Exactly solvable pieces for the spin-1 Heisenberg model on the square-hexagon-dodecagon lattice with the short diagonals of its hexagons, J = (1, 1/3, 1/3, 1/3)

Spins 1 sit on the infinite square-hexagon-dodecagon lattice with the short diagonals of its hexagons. Its 2D cell has twelve sites (A1 to A12), and A12(0,1) is A12 shifted by (0,1) cells. Each cell's 30 bonds form four symmetry classes:
class 1, J₁ = 1: A1–A7, A2–A5, A3–A4, A6–A11, A8–A12, A9–A10 (making dimers)
class 2, J₂ = 1/3: A1–A12(0,1), A2–A6, A3–A9(1,0), A4–A10(1,0), A5–A11, A7–A8(0,1) (making dimers)
class 3, J₃ = 1/3: A1–A2, A3–A7, A4–A5, A6–A9, A8–A11, A10–A12 (making dimers)
class 4, J₄ = 1/3: A1–A3, A1–A5, A2–A4, A2–A7, A3–A5, A4–A7, A6–A8, A6–A10, A8–A10, A9–A11, A9–A12, A11–A12 (short diagonals, making triangles)
H = Σ J Sᵢ·Sⱼ counts each bond once, with ħ = 1. Bound the ground-state energy per site, e.

Decimal bounds are rounded outwards (lower ones down, upper ones up). Gaps and percentages come from the printed numbers.

Let cₖ be the mean of ⟨S·S⟩ over class k. The classes have 1/2, 1/2, 1/2 and 1 bonds per site, so e = (1/2)c₁ + (1/6)c₂ + (1/6)c₃ + (1/3)c₄. An operator inequality on a small piece, averaged over its symmetry copies, constrains c₁, c₂, c₃ and c₄ in any state. Minimizing e under such constraints gives a lower bound. A piece's sites are numbered as listed, and a sum of spins shares its letter with its quantum number.

Single bonds allow −2 ≤ c₁, c₂, c₃, c₄ ≤ 1, so e ≥ −7/3, with the optimum c = (−2, −2, −2, −2).

Stars.
(a) On the two-arm star {A1, A2, A7}, K = S₂+S₃ and T = S₁+K give S₁·K = (1/2)T(T+1) − (1/2)K(K+1) − 1, with minimum −3 at (K, T) = (2, 1) (next −2 at (1, 0), then −1 at (1, 1) and (2, 2)). Its bonds 1–3 (class 1) and 1–2 (class 3) give c₁ + c₃ ≥ −3, which the last optimum's −4 violates.
(b) The two-arm star {A1, A7, A12(0,1)} has the levels of (a). Its bonds 1–2 (class 1) and 1–3 (class 2) give c₁ + c₂ ≥ −3, which the last optimum's −4 violates.
(c) On the three-arm star {A1, A3, A5, A7}, K = S₂+S₃+S₄ and T = S₁+K give S₁·K = (1/2)T(T+1) − (1/2)K(K+1) − 1, with minimum −4 at (K, T) = (3, 2) (next −3 at (2, 1), then −2 at (1, 0)). Its bonds 1–4 (class 1) and 1–2, 1–3 (class 4) give c₁ + 2c₄ ≥ −4, which the last optimum's −6 violates.
By (a), (b) and (c), e = (1/6)(c₁ + c₃) + (1/6)(c₁ + c₂) + (1/6)(c₁ + 2c₄) ≥ −1/2 − 1/2 − 2/3 = −5/3, now at c = (−2, −1, −1, −1).

Simplices.
(d) On the triangle {A1, A3, A7}, T = S₁+S₂+S₃ gives S₁·S₂ + S₁·S₃ + S₂·S₃ = (1/2)T(T+1) − 3, with minimum −3 at T = 0 (next −2 at 1, then 0 at 2). Its bonds 1–3 (class 1), 2–3 (class 3) and 1–2 (class 4) give c₁ + c₃ + c₄ ≥ −3, which the last optimum's −4 violates.
By c₁ ≥ −2, (b), (c) and (d), e = (1/12)c₁ + (1/6)(c₁ + c₂) + (1/12)(c₁ + 2c₄) + (1/6)(c₁ + c₃ + c₄) ≥ −1/6 − 1/2 − 1/3 − 1/2 = −3/2, now at c = (−2, −1, 0, −1).

Complete multipartite pieces gain nothing, as c = (−2, −1, 0, −1) still satisfies all 6 inequalities kept for these pieces, which aren't listed here.

Pieces with weighted inner bonds.
(e) On the triangle {A1, A2, A5}, K = S₂+S₃ and T = S₁+K give S₁·K + 2S₂·S₃ = (1/2)T(T+1) + (1/2)K(K+1) − 5, with minimum −4 at (K, T) = (0, 1) and (1, 0) (next −3 at (1, 1), then −1 at (1, 2) and (2, 1)). Its bonds 2–3 (class 1), 1–2 (class 3) and 1–3 (class 4), counted with their weights, give 2c₁ + c₃ + c₄ ≥ −4, which the last optimum's −5 violates.
(f) On the tailed triangle {A1, A7, A3, A5}, K = S₃+S₄, L = S₂+K and T = S₁+L give 2S₁·L + S₃·S₄ = T(T+1) − L(L+1) + (1/2)K(K+1) − 4, with minimum −7 at (K, L, T) = (1, 2, 1) and (2, 3, 2) (next −6 at (0, 1, 0)). Its bonds 1–2 (class 1) and 1–3, 1–4, 3–4 (class 4), counted with their weights, give 2c₁ + 5c₄ ≥ −7, which the last optimum's −9 violates.
(g) On the braced square {A1, A4, A2, A5}, K = S₁+S₂, L = S₃+S₄ and T = K+L give K·L + 3S₃·S₄ = (1/2)T(T+1) + L(L+1) − (1/2)K(K+1) − 6, with minimum −6 at (K, L, T) = (0, 0, 0), (1, 0, 1), (2, 0, 2) and (2, 1, 1) (next −5 at (1, 1, 0)). Its bonds 3–4 (class 1), 1–3, 2–4 (class 3) and 1–4, 2–3 (class 4), counted with their weights, give 3c₁ + 2c₃ + 2c₄ ≥ −6, which the last optimum's −8 violates.
By (b), (e), (f) and (g), e = (1/6)(c₁ + c₂) + (1/30)(2c₁ + c₃ + c₄) + (1/30)(2c₁ + 5c₄) + (1/15)(3c₁ + 2c₃ + 2c₄) ≥ −1/2 − 2/15 − 7/30 − 2/5 = −19/15, now at c = (−2, −1, 3/5, −3/5).

Trial states give upper bounds.
Point the spins in a plane, with A1 at 0°, A2 at 75°, A3 at 120°, A4 at 315°, A5 at 240°, A6 at 255°, A7 at 195°, A8 at 135°, A9 at 180°, A10 at 15°, A11 at 60°, A12 at 300°, and turn them by 120° and 240° per cell along the two axes. Then c₁ = cos 165°, c₂ = cos 180°, c₃ = cos 75° and c₄ = cos 120°, so e ≤ −0.7731.
Put A4, A5, A6, A7, A9 and A12 down and A1, A2, A3, A8, A10 and A11 up in every cell. Then 6 of 6, 6 of 6, 2 of 6 and 8 of 12 bonds are antiparallel, so c = (−1, −1, 1/3, −1/3) and e ≤ −13/18 < −0.7222.
On each antiparallel bond of class 1, with i up and j down, now apply exp(−2iθ SˣᵢSʸⱼ), and write s = sin θ, u = cos θ. These gates commute, and a partner of spin S shortens a site's mean spin by u^(2S). Summing 2S over a site's partners gives m = 2. With g = uᵐ⁻¹, a gated bond's ⟨S·S⟩ is multiplied by gᵢgⱼ + s(gᵢ + gⱼ), and any other's by u^(2S) for each partner that its ends don't share:
  c₁ = −u² − 2su
  c₂ = −u⁴
  c₃ = (1/3)u⁴
  c₄ = −(1/3)u⁴
At s = 0.42, c ≈ (−1.5859, −0.6783, 0.2261, −0.2261) and e ≤ −0.9436.
Or isolate the bonds {A1, A7}, {A2, A5}, {A3, A4}, {A6, A11}, {A8, A12} and {A9, A10}, repeated in every cell. Rotation-averaged ground states make all other bonds vanish. So e ≤ (−6 × 2)/12 = −1.

Each row keeps the pieces above it, except in the last column. Gaps run from the exact fractions above to the −1 of the product of pieces, relative to its magnitude.
pieces added | inequalities kept for these pieces (the strongest for each left side) | e ≥ | gap | e ≥ from these and single bonds
single bonds | 8 | −2.3334 | 133% | −2.3334
stars | 19 | −1.6667 | 67% | −1.6667
simplices | 2 | −1.5000 | 50% | −1.6667
complete multipartite pieces | 6 | −1.5000 | 50% | −1.6667
pieces with weighted inner bonds | 147 | −1.2667 | 27% | −1.2667
The last column also rests on:
  3c₄ ≥ −3, from equal weights on the triangle {A1, A3, A5}
  2c₁ + 2c₂ ≥ −6, from equal weights on the square {A1, A8(0,1), A7, A12(0,1)} (opposite corners first)
  2c₁ + 2c₃ + 4c₄ ≥ −10, from equal weights on the complete bipartite graph of 2 + 4 sites {A1, A4, A2, A3, A5, A7}
  2c₁ + c₂ + c₃ + c₄ ≥ −5, from weights 1 (1–2, 1–3, 1–4, 1–5, 4–5) on the 5-site piece {A1, A7, A12(0,1), A2, A5}
  for simplices, e = (1/3)c₁ + (1/6)c₂ + (1/6)(c₁ + c₃ + c₄) + (1/18)(3c₄) ≥ −2/3 − 1/3 − 1/2 − 1/6 = −5/3
  for complete multipartite pieces, e = (1/6)c₁ + (1/12)(2c₁ + 2c₂) + (1/12)(2c₁ + 2c₃ + 4c₄) ≥ −1/3 − 1/2 − 5/6 = −5/3
  for pieces with weighted inner bonds, e = (1/10)c₁ + (1/30)(2c₁ + 5c₄) + (1/6)(2c₁ + c₂ + c₃ + c₄) ≥ −1/5 − 7/30 − 5/6 = −19/15
Of the inequalities kept in all rows together, 163 aren't printed above, as no bound in the table needs them.

So −1.2667 ≤ e ≤ −1.0000. The product of pieces, with c = (−2, 0, 0, 0), leaves slack 1 in (b), 0 in (e), 3 in (f) and 0 in (g). Multiplied by 1/6, 1/30, 1/30 and 1/15, that is 62.5%, 0%, 37.5% and 0% of the gap of 4/15. With e ≤ −1, single bonds and the lettered inequalities force c₁ ≤ 0.250; c₂ ≤ 0.600; c₄ ≥ −1.500.

Varying J₄ alone also uses:
  2c₂ + 5c₄ ≥ −7, from weights 2 (1–2, 1–3, 1–4) and 1 (3–4) on the tailed triangle {A1, A12(0,1), A3, A5}
  c₁ + c₃ + 5c₄ ≥ −6, from weights 3 (3–4) and 1 (1–3, 1–4, 2–3, 2–4) on the braced square {A5, A7, A1, A3}
  2c₁ + 2c₂ + 5c₄ ≥ −9, from weights 2 (1–2, 1–3, 1–4, 1–5) and 1 (4–5) on the 5-site piece {A1, A7, A12(0,1), A3, A5}
  3c₁ + 3c₃ + 6c₄ ≥ −9, from weights 2 (1–2, 1–3, 1–4, 1–5) and 1 (2–4, 2–5, 3–4, 3–5) on the square pyramid {A1, A2, A3, A5, A7}
The bound is then a broken line:
J₄ | optimal c | e ≥
0 to 1/6 | (−2, −1, −1, 1) | −4/3 + J₄
1/6 to 19/24 | (−2, −1, 3/5, −3/5) | −16/15 − (3/5)J₄
19/24 to 7/6 | (−14/9, −1, 1/9, −7/9) | −25/27 − (7/9)J₄
7/6 to 2 | (−1, −1, 0, −1) | −2/3 − J₄